Consistent marginals for a spin-½ chain with XZX, XZ, X and Z terms

Each site n ∈ ℤ has a spin ½, with Pauli matrices Xₙ, Yₙ, Zₙ, and

H = Σₙ [−XₙZₙ₊₁Xₙ₊₂ + 0.5 XₙZₙ₊₁ − 0.5 Xₙ − Zₙ].

Bound the ground-state energy per site, e, by requiring a cluster's density matrix to look translation invariant.

Gaps and percentages come from the printed, rounded numbers, unless stated otherwise.

On sites 1, 2, 3, sharing each term equally among its copies gives

K = −X₁Z₂X₃ + (1/4) (X₁Z₂ + X₂Z₃) − (1/6) (X₁ + X₂ + X₃) − (1/3) (Z₁ + Z₂ + Z₃),

whose translates add up to H. The lowest of the 8 levels of K is −1.6254. So e ≥ −1.626 (bounds are verified and rounded outwards). Averaged over translations, the true state has the same reduced density matrix (marginal) on sites 1, 2 and on 2, 3, and minimizing ⟨K⟩ under that condition raises the bound to −1.425. To see what matters, each row below requires one more operator to have the same mean on all its copies in the cluster. Each was picked for its gain and simplicity, from up to 13 tried at that step.

operator | copies' means in the previous optimal density matrix | e ≥ | part of the full gain so far | lost if only this row is dropped (from unrounded values)
XₙZₙ₊₁ | 0.57, −0.55 | −1.554 | 36% | 4%
Zₙ | 0.53, 0.98, 0.54 | −1.471 | 77% | 55%
ZₙXₙ₊₁ | −0.25, 0.13 | −1.443 | 91% | 12%
Xₙ | −0.01, −0.08, −0.36 | −1.425 | 100% | 9%

The multipliers of these conditions add terms that cancel between translates. Rounded, they give the certificate

K′ = −X₁Z₂X₃ + 0.28 X₁Z₂ + 0.22 X₂Z₃ − 0.2 X₁ − 0.04 X₂ − 0.26 X₃ − 0.56 Z₁ − 0.04 Z₂ − 0.4 Z₃ − 0.18 Z₁X₂ + 0.18 Z₂X₃.

The lowest of the 8 levels of K′ is −1.4332. So e ≥ −1.434. The last row's −1.425 uses the multipliers before rounding, in a separate certificate.

Matrix-product states of bond dimension χ give e ≤ −1.282 (χ = 2), −1.297 (χ = 4) and −1.299 (χ = 8 to 32). The best product state found has −1.164, so the correlation energy is about 0.135. The table's three lower bounds impose no condition, equal means for the terms of H, and equal marginals. The gap from the third to −1.299 is given relative to the correlation energy.

cluster | states | no condition | terms of H | marginals | gap | time
1, 2, 3 | 8 | −1.626 | −1.448 | −1.425 | 93% | 0.2 s
1…4 | 16 | −1.471 | −1.423 | −1.419 | 89% | 0.01 s
1…5 | 32 | −1.460 | −1.360 | −1.343 | 33% | 0.03 s
1…6 | 64 | −1.420 | −1.350 | −1.341 | 31% | 0.1 s
1…7 | 128 | −1.418 | −1.332 | −1.321 | 16% | 2 s

Hence −1.321 ≤ e ≤ −1.299. The lower bound comes from the marginals on sites 1…7, by a separate certificate that is not printed. On sites 1…7, operators outside H close 33% of the gap left at −1.332.

uncertified mean | optimum on 3 spins | on 7 | trial state
XₙZₙ₊₁Xₙ₊₂ | 0.709 | 0.633 | 0.622
XₙZₙ₊₁ | −0.088 | −0.102 | −0.060
Xₙ | −0.023 | 0.014 | 0.051
Zₙ | 0.683 | 0.630 | 0.622
ZₙXₙ₊₁ | −0.031 | 0.097 | 0.120

The optimum has entropy 0.77 bits on sites 1, 2, 3 but 1.25 on 1, 2, a drop that no translation-invariant state can have. On 1…7 the drop is 0.27 bits.

With coefficient g on O = Zₙ, equal marginals within sites 1…6 and freshly optimized trial states with χ ≤ 16 give:

g | e ≥ | e ≤ | product state | gap | ⟨O⟩ at the optimum | in the trial state
−0.25 | −1.0193 | −1.0169 | −0.7177 | 0.80% | 0.161 | 0.136
−0.5 | −1.083 | −1.068 | −0.847 | 6.8% | 0.347 | 0.275
−1 | −1.341 | −1.299 | −1.164 | 31% | 0.662 | 0.622
−1.5 | −1.720 | −1.676 | −1.551 | 35% | 0.832 | 0.868
−2 | −2.158 | −2.129 | −2.001 | 23% | 0.908 | 0.931